Beyond T2 with three-electron density matrices: aminophosphaethyne (H₂NCP), (8e, 8o)

The model geometry is planar C2v, with these bond lengths in Å: C–P 1.56; C–N 1.32; each N–H 1.01. Angles: P–C–N 180°, H1–N–C 121°. H is the Coulomb Hamiltonian of 8 electrons in the 8 natural orbitals of a ¹A₁ CASSCF/cc-pVDZ solution, with 11 inner orbitals (8 a₁, 2 b₁, 1 b₂) kept full. This finite model is defined by its integrals in double precision, and its lower bounds say nothing about the continuum.

Orbitals (C2v labels; main atomic weights):
1 (a₁): σ(N–H); H 1s 36%, N 2p 32%, N 2s 30%
2 (b₂): σ(N–H); N 2p 61%, H 1s 36%
3 (b₁): π(C–P); P 3p 62%, C 2p 35%
4 (b₂): in-plane π(C–P); C 2p 50%, P 3p 47%
5 (b₂): in-plane π*(C–P); P 3p 52%, C 2p 46%
6 (b₁): π*(C–P, C–N); C 2p 52%, P 3p 37%
7 (a₁): σ*(N–H); H 1s 58%, N 2s 22%
8 (b₂): σ*(N–H); H 1s 58%, N 2p 36%

The determinant Φ with occupations |22220000⟩ lies at −434.1680 hartree. E is H's lowest singlet eigenvalue, in millihartree (mEh) from there, and −E will be called the correlation energy. How much of the gap that the two-electron conditions leave do the four three-electron conditions close, and which of them matter?

Energy bounds are rounded outwards (lower ones down, upper ones up). The gaps and percentages that follow come from the printed numbers, except the last sentence's shares, which are rounded to add up to 100%.

⟨H⟩ is linear in the one- and two-electron density matrices (the moments), so its minimum under conditions that every state obeys is a lower bound, here certified in interval arithmetic. The minimizing moments are called the optimum. With annihilators a, occupations n = a†a and their total N, ⟨B†B⟩ ≥ 0 for any linear combination B of monomials aa (D), a†a† (Q) or a†a (G). For aaa (T1) or a†aa (T2), the three-electron terms cancel in ⟨B†B + BB†⟩ ≥ 0. The moments are spin-invariant, and obey the sum rules ⟨X(N − 8)⟩ = ⟨XS_z⟩ = 0 for X = 1 or a†a.

Full CI (492 ¹A₁ functions) gives a state Ψ with the leading weights |22220000⟩ 0.911, |22111100⟩ 0.025, |22202000⟩ 0.025, |22020200⟩ 0.018, |11220011⟩ 0.0067, |20220002⟩ 0.0039. Ψ proves E ≤ −103.6088 and is numerically exact, so a lower bound's gap to that is its own slack. With two-electron moments alone:
conditions | E ≥ | gap | gap over −E | seconds
DQG | −109.43 | 5.8212 | 5.6% | 0.2
DQG+T1 | −106.15 | 2.5412 | 2.5% | 0.4
DQG+T1+T2 | −104.388 | 0.7792 | 0.75% | 2.2

T1 and T2 each ask only that a sum of two squares be positive. With three-electron moments as further unknowns, each square can be held positive alone: ⟨B†B⟩ ≥ 0 for B of type aaa (D3) and a†a†a† (Q3), which add up to T1, and a†aa (E3) and a†a†a (F3), which add up to T2. The sum rules, now also with X = a†a†aa, tie the 56 electron triples to the 28 pairs. The unknowns grow from 352 to 4,488, and the new conditions are matrices of these sizes, by spatial symmetry.
operators | a₁ | a₂ | b₁ | b₂
D3, Q3, spin 1/2 | 42 | 32 | 42 | 52
D3, Q3, spin 3/2 | 14 | 16 | 14 | 12
E3, F3, spin 1/2 | 128 | 96 | 128 | 160
E3, F3, spin 3/2 | 56 | 48 | 56 | 64

Each line below adds some of them to DQG+T1+T2. An eigenvalue is the least value of a condition's mean square over B with coefficients of norm 1, and the last column has those below −10⁻⁵ of the conditions left out, at the optimum found. That optimum is uncertified. Its three-electron moments do not enter ⟨H⟩ and need not be unique, so one violated inequality can sometimes be mended at no cost, even where the whole condition cannot.
added | E ≥ | gap over −E | share of the DQG+T1+T2 gap closed | seconds | eigenvalues
D3 and Q3 | −104.388 | 0.75% | 0% | 62 | E3 −0.0082, F3 −0.0086
E3 | −103.6410 | 0.031% | 96% | 59 | Q3 −0.0013, F3 −0.0016
F3 | −103.6408 | 0.031% | 96% | 60 | D3 −0.0014, Q3 −0.00002, E3 −0.0017
E3 and F3 | −103.6178 | 0.0087% | 99% | 66 | Q3 −0.00003
all four | −103.6174 | 0.0083% | 99% | 72 | –

With D3 and Q3, the optimum violates F3, for example on orbitals 3 [π(C–P)], 4 [in-plane π(C–P)], 5 [in-plane π*(C–P)] and 6 [π*(C–P, C–N)]. Take B₁ = a†₅↓a†₆↑a₄↓, B₂ = a†₅↑a†₆↑a₄↑ and B₃ = a†₃↓a†₆↑a₆↓.
rounded mean of | Ψ | optimum
B₁†B₁ = n₄↓(1−n₅↓)(1−n₆↑) = n₄↓ − n₄↓n₅↓ − n₄↓n₆↑ + n₄↓n₅↓n₆↑ | 0.9351 | 0.9326
B₂†B₂ = n₄↑(1−n₅↑)(1−n₆↑) | 0.9300 | 0.9273
B₃†B₃ = (1−n₃↓)(1−n₆↑)n₆↓ | 0.0119 | 0.0120
B₁†B₂ = −(1−n₆↑)a†₄↓a†₅↑a₅↓a₄↑ | 0.0053 | 0.0046
B₁†B₃ = −(1−n₆↑)a†₃↓a†₄↓a₆↓a₅↓ | 0.0554 | 0.0586
B₂†B₃ = −(1−n₆↑)a†₃↓a†₄↑a₆↓a₅↑ | 0.0881 | 0.0919
For B = B₁ + 2B₂ − 18B₃, the last column gives ⟨B†B⟩ = 0.9326 + 4×0.9273 + 324×0.0120 + 4×0.0046 − 36×0.0586 − 72×0.0919 = −0.1782, against 0.1943 in Ψ. T2 lets this pass, because the optimum's ⟨BB†⟩ is about 3.7, which makes up for it. Imposing this 3×3 block alone gains next to nothing.

With E3, the optimum violates F3, for example on orbitals 1, 2 [σ(N–H)], 3 [π(C–P)], 4 [in-plane π(C–P)] and 6 [π*(C–P, C–N)]. Take B₁ = a†₆↑a†₆↓a₁↓, B₂ = a†₃↑a†₃↓a₁↓ and B₃ = a†₁↑a†₂↑a₄↑.
rounded mean of | Ψ | optimum
B₁†B₁ = n₁↓(1−n₆↑)(1−n₆↓) = n₁↓ − n₁↓n₆↑ − n₁↓n₆↓ + n₁↓n₆↑n₆↓ | 0.94568 | 0.94561
B₂†B₂ = n₁↓(1−n₃↑)(1−n₃↓) | 0.02076 | 0.02072
B₃†B₃ = (1−n₁↑)(1−n₂↑)n₄↑ | 0.00042 | 0.00042
B₁†B₂ = n₁↓a†₃↑a†₃↓a₆↓a₆↑ | −0.13508 | −0.13513
B₁†B₃ = a†₁↓a₆↓a₆↑a†₁↑a†₂↑a₄↑ = −a†₁↑a†₁↓a†₂↑a₆↓a₆↑a₄↑ | 0.00000 | −0.00022
B₂†B₃ = a†₁↓a₃↓a₃↑a†₁↑a†₂↑a₄↑ = −a†₁↑a†₁↓a†₂↑a₄↑a₃↓a₃↑ | 0.00000 | 0.00126
For B = B₁ + 7B₂ − 10B₃, the last column gives ⟨B†B⟩ = 0.94561 + 49×0.02072 + 100×0.00042 − 14×0.13513 + 20×0.00022 − 140×0.00126 = −0.06093, against 0.11380 in Ψ. T2 lets this pass, because the optimum's ⟨BB†⟩ is about 4.6, which makes up for it. Imposing this 3×3 block alone gains next to nothing.

With F3, the optimum violates E3, for example on orbitals 3 [π(C–P)], 5 [in-plane π*(C–P)], 6 [π*(C–P, C–N)] and 7, 8 [σ*(N–H)]. Take B₁ = a†₇↓a₃↓a₃↑, B₂ = a†₇↓a₆↓a₆↑ and B₃ = a†₅↑a₈↑a₇↑.
rounded mean of | Ψ | optimum
B₁†B₁ = n₃↑n₃↓(1−n₇↓) = n₃↑n₃↓ − n₃↑n₃↓n₇↓ | 0.94463 | 0.94456
B₂†B₂ = n₆↑n₆↓(1−n₇↓) | 0.02060 | 0.02059
B₃†B₃ = (1−n₅↑)n₇↑n₈↑ | 0.00040 | 0.00039
B₁†B₂ = (1−n₇↓)a†₃↑a†₃↓a₆↓a₆↑ | −0.13495 | −0.13500
B₁†B₃ = a†₃↑a†₃↓a₇↓a†₅↑a₈↑a₇↑ = a†₃↑a†₃↓a†₅↑a₈↑a₇↓a₇↑ | 0.00000 | −0.00016
B₂†B₃ = a†₆↑a†₆↓a₇↓a†₅↑a₈↑a₇↑ = a†₅↑a†₆↑a†₆↓a₈↑a₇↓a₇↑ | 0.00000 | 0.00128
For B = B₁ + 6B₂ − 9B₃, the last column gives ⟨B†B⟩ = 0.94456 + 36×0.02059 + 81×0.00039 − 12×0.13500 + 18×0.00016 − 108×0.00128 = −0.03797, against 0.09923 in Ψ. T2 lets this pass, because the optimum's ⟨BB†⟩ is about 3.7, which makes up for it. Imposing this 3×3 block alone gains next to nothing.

The optima can be compared with Ψ. In this selection, n with no arrow counts both spins, and S is an orbital's spin.
rounded mean of | Ψ | all four | DQG+T1+T2 | DQG
n₁ | 1.984 | 1.984 | 1.984 | 1.982
n₂ | 1.981 | 1.981 | 1.981 | 1.980
n₃ | 1.932 | 1.932 | 1.929 | 1.924
n₄ | 1.917 | 1.917 | 1.915 | 1.907
n₅ | 0.083 | 0.083 | 0.085 | 0.093
n₆ | 0.068 | 0.068 | 0.071 | 0.076
n₇ | 0.018 | 0.018 | 0.018 | 0.018
n₈ | 0.018 | 0.018 | 0.018 | 0.020
a†₅↑a†₅↓a₄↓a₄↑ | −0.160 | −0.160 | −0.161 | −0.170
a†₆↑a†₆↓a₃↓a₃↑ | −0.136 | −0.136 | −0.139 | −0.146
a†₈↑a†₈↓a₂↓a₂↑ | −0.065 | −0.065 | −0.065 | −0.071
S₄·S₅ | −0.016 | −0.016 | −0.016 | −0.017
S₃·S₆ | −0.016 | −0.016 | −0.016 | −0.017

So −103.6174 ≤ E ≤ −103.6088. The three-electron conditions divide the gap by about 0.7792/0.0086 = 91, for 33 times the run time. What is left is the sum of the certificate's squares in Ψ. In the one found, before rounding, F3 holds 51%, E3 holds 43%, Q3 holds 5% and the others 1%.